An expectation value from energy bounds for a linear-plus-cubic potential in three dimensions

(a) A particle in three dimensions has H = −∇² + V with V = 2r³ + r/2 (ħ²/2m = 1). E₀ is its lowest energy with angular momentum ℓ = 2. Enclose ⟨r⟩₀, the average in the eigenstate of energy E₀.
(b) As in (a), with V = 4r³ + r/2.
(c) As in (a), with V = 9r³ + r/2.

Bounds are rounded outwards (lower ones down, upper ones up). Gaps and percentages come from the rounded numbers as printed.

(a) Writing ψ = r²Yf(r), with Y a spherical harmonic, makes f a radial function in 7 dimensions, with ∇²f = f″ + 6f′/r and weight r⁶.

If H + λO ≥ e, then E₀ + λ⟨O⟩₀ ≥ e. With an upper bound on E₀, each sign of λ bounds ⟨O⟩₀ from one side. Here O = r. The state f = e^(−a²r²/2) has ⟨rⁿ⁺²⟩/⟨rⁿ⟩ = (n + 7)/(2a²) and ⟨r⟩ = 16/(5√π·a), and kinetic energy 7a²/2. So ⟨H⟩ = 7a²/2 + 128/(5√π·a³) + 8/(5√π·a), which has a minimum near a = 1.45, and a = 36/25 gives E₀ ≤ 4536/625 + 6250/(729√π) + 10/(9√π) < 12.722. That decimal is used below.

For real W(r), integrating ‖f′ + Wf‖² by parts gives H = A†A + U, with A = d/dr + W and U = V + div W − W², where div W = W′ + 6W/r (it is enough to treat f that vanish near r = 0). As A†A ≥ 0, H ≥ inf U, and a number lies under U if the difference can be written with no negative term.

With λ = 2, V becomes 2r³ + 5r/2. For W = 27r/10 − 23/25 + 39/(100r),
  div W = 189/10 − 138/(25r) + 39/(20r²) and W² = 729r²/100 − 621r/125 + 7381/2500 − 897/(1250r) + 1521/(10000r²)
  U = 2r³ − 729r²/100 + 1867r/250 + 39869/2500 − 6003/(1250r) + 17979/(10000r²)
  r²(U − 603/40) = 2r⁵ − 729r⁴/100 + 1867r³/250 + 4363r²/5000 − 6003r/1250 + 17979/10000 = (r − 3/4)²[2r(r − 3/2)² + (171/100)(r − 1148/855)² + 4271/160740] + (2883/75200)(r − 35/31)² ≥ 0
so H + 2O ≥ 603/40 = 15.075. Hence ⟨O⟩₀ ≥ (603/40 − 12.722)/2 = 2353/2000 > 1.176.

With λ = −2, V becomes 2r³ − 3r/2. For W = 111r/40 − 69/40 + 3/(4r),
  div W = 777/40 − 207/(20r) + 15/(4r²) and W² = 12321r²/1600 − 7659r/800 + 11421/1600 − 207/(80r) + 9/(16r²)
  U = 2r³ − 12321r²/1600 + 6459r/800 + 19659/1600 − 621/(80r) + 51/(16r²)
  r²(U − 201/20) = 2r⁵ − 12321r⁴/1600 + 6459r³/800 + 3579r²/1600 − 621r/80 + 51/16 = (r − 3/2)²[2r(r − 3/4)² + (2079/1600)(r − 1415/1386)² + 2977/206976] + (27/245)(r − 95/96)² ≥ 0
so H − 2O ≥ 201/20 = 10.05. Hence ⟨O⟩₀ ≤ (201/20 − 12.722)/(−2) = 167/125 = 1.336.

So 1.176 ≤ ⟨r⟩₀ ≤ 1.336, a gap of 49% of the observable's standard deviation (0.325). Numerically (uncertified) ⟨r⟩₀ ≈ 1.2491. On the same scale the lower bound misses it by 22%, and the upper by 27%.

(b) The state f = e^(−a²r²/2) has ⟨rⁿ⁺²⟩/⟨rⁿ⟩ = (n + 7)/(2a²) and ⟨r⟩ = 16/(5√π·a), and kinetic energy 7a²/2. So ⟨H⟩ = 7a²/2 + 256/(5√π·a³) + 8/(5√π·a), which has a minimum near a = 1.66, and a = 5/3 gives E₀ ≤ 175/18 + 6912/(625√π) + 24/(25√π) < 16.504. That decimal is used below.

With λ = 4, V becomes 4r³ + 9r/2. For W = 3r,
  div W = 21 and W² = 9r²
  U = 4r³ − 9r² + 9r/2 + 21
  U − 61/3 = 4r³ − 9r² + 9r/2 + 2/3 = 4r(r − 6/5)² + (3/5)(r − 21/20)² + 31/6000 ≥ 0
so H + 4O ≥ 61/3 > 20.333. Hence ⟨O⟩₀ ≥ (61/3 − 16.504)/4 = 359/375 > 0.957.

With λ = −4, V becomes 4r³ − 7r/2. For W = 56r/15 − 34/15 + 13/(15r),
  div W = 392/15 − 68/(5r) + 13/(3r²) and W² = 3136r²/225 − 3808r/225 + 2612/225 − 884/(225r) + 169/(225r²)
  U = 4r³ − 3136r²/225 + 6041r/450 + 3268/225 − 2176/(225r) + 806/(225r²)
  r²(U − 713/60) = 4r⁵ − 3136r⁴/225 + 6041r³/450 + 2377r²/900 − 2176r/225 + 806/225 = (r − 4/3)²[4r(r − 3/4)² + (8723/3200)(r − 7468/8723)² + 742/43615] + 17r⁴/5760 ≥ 0
so H − 4O ≥ 713/60 > 11.883. Hence ⟨O⟩₀ ≤ (713/60 − 16.504)/(−4) = 6931/6000 < 1.156.

So 0.957 ≤ ⟨r⟩₀ ≤ 1.156, a gap of 70% of the observable's standard deviation (0.284). Numerically (uncertified) ⟨r⟩₀ ≈ 1.0908. On the same scale the lower bound misses it by 47%, and the upper by 23%.

(c) The state f = e^(−a²r²/2) has ⟨rⁿ⁺²⟩/⟨rⁿ⟩ = (n + 7)/(2a²) and ⟨r⟩ = 16/(5√π·a), and kinetic energy 7a²/2. So ⟨H⟩ = 7a²/2 + 576/(5√π·a³) + 8/(5√π·a), which has a minimum near a = 1.95, and a = 48/25 gives E₀ ≤ 8064/625 + 3125/(192√π) + 5/(6√π) < 22.556. That decimal is used below.

With λ = 6, V becomes 9r³ + 13r/2. For W = 5r − 27/20 + 9/(20r),
  div W = 35 − 81/(10r) + 9/(4r²) and W² = 25r² − 27r/2 + 2529/400 − 243/(200r) + 81/(400r²)
  U = 9r³ − 25r² + 20r + 11471/400 − 1377/(200r) + 819/(400r²)
  r²(U − 1391/50) = 9r⁵ − 25r⁴ + 20r³ + 343r²/400 − 1377r/200 + 819/400 = (r − 3/5)²[(r − 11/10)²(9r + 8/5) + 4(r − 153/160)² + 101/8960] + (1/35)(r − 51/50)² ≥ 0
so H + 6O ≥ 1391/50 = 27.82. Hence ⟨O⟩₀ ≥ (1391/50 − 22.556)/6 = 329/375 > 0.877.

With λ = −6, V becomes 9r³ − 11r/2. For W = 83r/16 − 43/16 + 7/(8r),
  div W = 581/16 − 129/(8r) + 35/(8r²) and W² = 6889r²/256 − 3569r/128 + 4173/256 − 301/(64r) + 49/(64r²)
  U = 9r³ − 6889r²/256 + 2865r/128 + 5123/256 − 731/(64r) + 231/(64r²)
  r²(U − 83/5) = 9r⁵ − 6889r⁴/256 + 2865r³/128 + 4367r²/1280 − 731r/64 + 231/64 = (r − 2/3)²[(r − 7/6)²(9r + 757541/128576) + 101867r²/514304 + 3r/36736] + (5329/236160)(r − 310/219)² ≥ 0
so H − 6O ≥ 83/5 = 16.6. Hence ⟨O⟩₀ ≤ (83/5 − 22.556)/(−6) = 1489/1500 < 0.993.

So 0.877 ≤ ⟨r⟩₀ ≤ 0.993, a gap of 48% of the observable's standard deviation (0.241). Numerically (uncertified) ⟨r⟩₀ ≈ 0.9296. On the same scale the lower bound misses it by 22%, and the upper by 26%.